The quadrupole moment Θ_zz of triplet TiC from density matrices under an energy cap

TiC has a bond of 1.66 Å, with z pointing from Ti to C. Ĥ is the Coulomb Hamiltonian of 6 electrons (22 more are frozen) in 9 orbitals: 3π⁴ 8σ¹ 9σ¹ of Hartree–Fock (ROHF) in def2-TZVP, and the 5 virtual combinations closest to the MINAO space. Its rounded integrals define a finite-basis problem, not the continuum one. Energies are in mEh, with totals counted from E(ROHF) = −886.038 Eh. The spin-averaged Fock levels are 3π −329 (56% on C), 8σ −137 (54% on C), 9σ −108 (93% on Ti), 1δ 144 (100% on Ti), 4π 198 (56% on Ti) and 10σ 295 (52% on C). Percentages are uncertified weights of orbitals on atoms and, below, of vectors in excitations i → a of the ROHF determinant (only the largest are listed).

ψ is the lowest of 834 ³A₁ states (in C₂v), and A is the quadrupole moment Θ_zz, ½Σq(3z² − r²) over all charges q, about the centre of nuclear charge (in ea₀²). Operators are projected on these states. Enclose ⟨A⟩ in ψ by semidefinite programs over the 498 elements of the spin-averaged one- and two-electron density matrices, given the electron number N, the spin S and an upper bound U on the energy. Only the mean of S² is imposed, which is weaker than working in the state of largest S_z. Bounds are rounded outwards. Widths are taken from the printed bounds; other table entries, intermediate steps and diagnostics use unrounded values.

The one-electron matrix of A has the rounded eigenvalues −9.11, −5.1 (×2), −5.09, −0.71 (×2), 0.35, 0.53 (×2), and the nuclei and frozen electrons add 15.49. Filling the unrounded ones from either end with 4 up spins and 2 down spins gives A₋ = −23.2 ≤ A ≤ A₊ = 17.3. Shell by shell, ROHF gives 15.495 (nuclei and frozen electrons) − 4×2.424 (3π) − 6.146 (8σ) − 2.151 (9σ) ≈ −2.50. Every state has ⟨O†O⟩ ≥ 0 for O ~ aa (D), a†a† (Q) and a†a (G), and ⟨O†O + OO†⟩ ≥ 0 for aaa (T1) and a†aa (T2). For O ~ a†a that keep its spin and spatial symmetry, the eigenstate ψ also obeys 8 Brillouin equations ⟨[Ĥ, O]⟩ = 0 (B) and, being the lowest, stability, ⟨[O†, [Ĥ, O]]⟩ ≥ 0 (St). So ⟨A⟩ lies between the extremes of A over all density matrices that pass these tests and have ⟨Ĥ⟩ ≤ U; no gap is needed. With U = −131.59, from full CI, verified dual solutions give these intervals, whose widths are in units of 0.368, the distance from ROHF's −2.500 to the uncertified true −2.868:
conditions | largest block | seconds | energy ≥ | ⟨A⟩ | width
D and occupations ≤ 2 | 17 | 0.30 | −1256 | [−21.3, 9.6] | 84
DQ | 17 | 0.38 | −1203 | [−16.6, 8.7] | 69
DQG | 25 | 1.1 | −153 | [−7.9, −0.9] | 19
DQG + B | 25 | 0.97 | −153 | [−7.5, −1.3] | 17
DQG + T1 + T2 | 196 | 47 | −140.5 | [−6.1, −1.8] | 12
DQG + T1 + T2 + B | 196 | 39 | −140.5 | [−5.9, −2.1] | 10

B removes 11% of the DQG width. It cannot raise the energy bound, since the relaxed set is closed under orbital rotations. T1 and T2 take the distance from that bound to U from 21.41 to 8.91, for which a square-root law predicts a width of 7×√(8.91/21.41) ≈ 4.5; it is 4.3. Keeping occupations between 0 and 2, DQG + B gives [−8.7, 2.3] without D, [−7.9, −1.2] without Q and [−15.5, 6.9] without G.

On states of this N and S, with the squares O†O sorted by O's spin, the DQG certificates read, with rounded multipliers, A + 7.9 ⪰ 0.0713(U − Ĥ) + squares, whose mean in ψ includes 73% from singlet G, 8.3% from triplet G and 8.1% from singlet D; and −0.9 − A ⪰ 0.0794(U − Ĥ) + squares, whose mean in ψ includes 55% from singlet G, 17% from triplet D and 16% from singlet D. DQG's extreme one-electron density matrices (uncertified) differ most in:
element | of A | at the minimum | in ψ | at the maximum
8σ | −6.15 | 1.656 | 0.958 | 0.955
8σ–9σ | 2.59 | −0.339 | −0.007 | 0.236
3π (one orbital) | −2.42 | 1.513 | 1.873 | 1.795
9σ | −2.15 | 0.867 | 0.998 | 1.007
The minimum has |⟨[Ĥ, O]⟩| = 120 for the rotation of 8σ into 10σ, and a violated doublet T2 condition, led by a†(3π) a(9σ) a(8σ). The maximum has |⟨[Ĥ, O]⟩| = 90 for the rotation of 3π into 4π, and a violated doublet T2 condition, led by a†(9σ) a(3π) a(4π).

Looser caps give these intervals, beside the extremes over genuine states under the same cap:
cap U | all ³A₁ states (uncertified) | DQG | DQG + B | DQG + B + St
none | – | [−23.2, 17.6] | [−22.1, 15.5] | [−13.5, 8.4]
0 (ROHF) | [−9.3, 4.9] | [−12.0, 5.3] | [−10.6, 3.8] | [−10.2, 3.7]
−115.2 (CISD) | [−4.6, −1.3] | [−8.8, 0.3] | [−8.2, −0.2] | [−8.2, −0.2]
−131.59 (full CI) | [−2.901, −2.836] | [−7.9, −0.9] | [−7.5, −1.3] | [−7.5, −1.3]

With no cap, B and St leave 54% of DQG's interval, and B alone 92%. Every interval contains the ROHF value, −2.5004, so the direction of the correlation shift is not decided. ⟨A⟩ is negative, as DQG is the first to prove.